Gd¹⁵⁺ with a weaker or stronger exclusion principle

Gd¹⁵⁺ (indium-like gadolinium) has 49 electrons and a fixed nucleus, with H = Σᵢ(−½∇ᵢ² − 64/rᵢ) + W (continuum, nonrelativistic, atomic units), where W sums 1/rᵢⱼ over 1176 pairs. Suppose that the electrons were fermions with g spin states: g = 2 is the real case, and g = 49 has the same lowest energy as bosons. Bound the lowest energy E(g) for g = 1, 2, 3, 4, 12 and 49.

Bounds on energies and on their ratios are rounded outwards (lower ones down, upper ones up). Gaps and percentages come from the printed numbers.

Without W, shell n holds gn² particles at −2048/n²:

g | shell populations | Σ 1/(2n²) | E(g) ≥
1 | 1, 4, 9, 16, 19 | 119/50 | −9749
2 | 2, 8, 18, 21 | 117/32 | −14976
3 | 3, 12, 27, 7 | 151/32 | −19328
4 | 4, 16, 29 | 101/18 | −22984
12 | 12, 37 | 85/8 | −43520
49 | 49 | 49/2 | −100352

Smearing the 49 electrons to Gaussians of width s lowers their repulsion, and their difference from a screening charge (charges q shaped like exp(−r²/a²)) has a positive Coulomb energy. Dropping that square gives Onsager's inequality W ≥ Σᵢu(rᵢ) − D, with u(r) = maxₛ[Σq erf(r/√(a² + s²))/r − 1/(√(2π)s)] and D = ΣΣqq′/√(π(a² + a′²)). That leaves independent electrons, whose lowest levels we add up. This holds for every g, with g(2l + 1) places in each level of −½∇² − 64/r + u.

For g = 1, (q, a) = (2.1, 0.04), (7, 0.12), (17.1, 0.31), (22.5, 0.82) gives D ≤ 2271.21 and, per electron, the lower bounds 1s −1861.76, 2s −355.72, 2p³ −349.32, 3s −107.27, 3p³ −103.56, 3d⁵ −96.20, 4s −38.49, 4p³ −36.52, 4d⁵ −32.66, 4f⁷ −27.18, 5s −16.19, 5p³ −15.22, 5d⁵ −13.38, 5f⁷ −10.87, 6s −8.48, 6p² −8.02, so E(1) ≥ −4895.36 − 2271.21 ≥ −7167. Hartree–Fock for 1s 2s 2p³ 3s 3p³ 3d⁵ 4s 4p³ 4d⁵ 4f⁷ 5s 5p³ 5d⁵ 5f⁷ 6s 6p² gives E(1) ≤ −7066.

For g = 2, (q, a) = (1.7, 0.023), (5.6, 0.066), (16.5, 0.17), (25.1, 0.5) gives D ≤ 3586.75 (the unrounded sum of self-energies near 50.1, 190, 639, 503 and cross terms near 154, 185, 96.2, 572, 314, 885) and, per electron, the lower bounds 1s² −1763.43, 2s² −294.78, 2p⁶ −282.48, 3s² −75.91, 3p⁶ −70.17, 3d¹⁰ −59.13, 4s² −24.74, 4p⁶ −22.39, 4d¹⁰ −18.09, 4f³ −12.64, so E(2) ≥ −7378.08 − 3586.75 ≥ −10965. Hartree–Fock for [Kr] 4d¹⁰ 4f³ gives E(2) ≤ −10751.

For g = 3, (q, a) = (2.4, 0.02), (9.5, 0.068), (25.6, 0.21), (11.4, 0.52) gives D ≤ 4803.47 and, per electron, the lower bounds 1s³ −1681.70, 2s³ −250.86, 2p⁹ −233.67, 3s³ −56.85, 3p⁹ −50.05, 3d¹⁵ −37.37, 4s³ −19.69, 4p⁴ −17.42, so E(3) ≥ −9211.01 − 4803.47 ≥ −14015. Hartree–Fock for 1s³ 2s³ 2p⁹ 3s³ 3p⁹ 3d¹⁵ 4s³ 4p⁴ gives E(3) ≤ −13697.

For g = 4, (q, a) = (3.1, 0.019), (12.6, 0.069), (19.5, 0.21), (13.7, 0.34) gives D ≤ 5712.36 and, per electron, the lower bounds 1s⁴ −1620.80, 2s⁴ −224.00, 2p¹² −203.01, 3s⁴ −47.50, 3p¹² −40.36, 3d¹³ −27.76, so E(4) ≥ −10850.52 − 5712.36 ≥ −16563. Hartree–Fock for 1s⁴ 2s⁴ 2p¹² 3s⁴ 3p¹² 3d¹³ gives E(4) ≤ −16157.

For g = 12, (q, a) = (3.3, 0.012), (7.7, 0.025), (23, 0.09), (14.9, 0.16) gives D ≤ 11574.90 and, per electron, the lower bounds 1s¹² −1300.37, 2s¹² −115.30, 2p²⁵ −82.23, so E(12) ≥ −19043.79 − 11574.90 ≥ −30619. Hartree–Fock for 1s¹² 2s¹² 2p²⁵ gives E(12) ≤ −29651.

For g = 49, (q, a) = (3.1, 0.0086), (17.7, 0.018), (23.1, 0.034), (5.1, 0.066) gives D ≤ 34755.40 (the unrounded sum of self-energies near 446, 6944, 6261, 157 and cross terms near 3104, 2304, 268, 11992, 1489, 1791) and, per electron, the lower bounds 1s⁴⁹ −568.94, so E(49) ≥ −27878.06 − 34755.40 ≥ −62634. Hartree–Fock for 1s⁴⁹ gives E(49) ≤ −59644. By hand, 49 copies of exp(−ζr) with ζ = 64 − 5 × 48/16 = 49 give −49ζ²/2 ≤ −58824.

Each gap, split by evaluating the steps in the determinant, against its exchange and self-interaction energy X (uncertified):

g | gap | gap/upper bound's size | smearing loss | dropped square | the rest | X | gap/X
1 | 101 | 1.4% | 37 | 63 | 1 | 178 | 0.57
2 | 214 | 2.0% | 94 | 118 | 2 | 226 | 0.95
3 | 318 | 2.3% | 141 | 174 | 3 | 262 | 1.2
4 | 406 | 2.5% | 182 | 220 | 4 | 288 | 1.4
12 | 968 | 3.3% | 416 | 544 | 8 | 418 | 2.3
49 | 2990 | 5.0% | 1174 | 1784 | 32 | 714 | 4.2

Thomas–Fermi theory would make E proportional to g^(2/3), which ratios of the bounds can test.

g | (g/2)^(2/3) | E(g)/E(2), certified | that scaling is
1 | 0.630 | 0.644 to 0.667 | too small
3 | 1.310 | 1.249 to 1.304 | too large
4 | 1.587 | 1.473 to 1.541 | too large
12 | 3.302 | 2.704 to 2.849 | too large
49 | 8.435 | 5.439 to 5.826 | too large

So the exclusion principle costs Gd¹⁵⁺ between 48679 and 51883 hartree.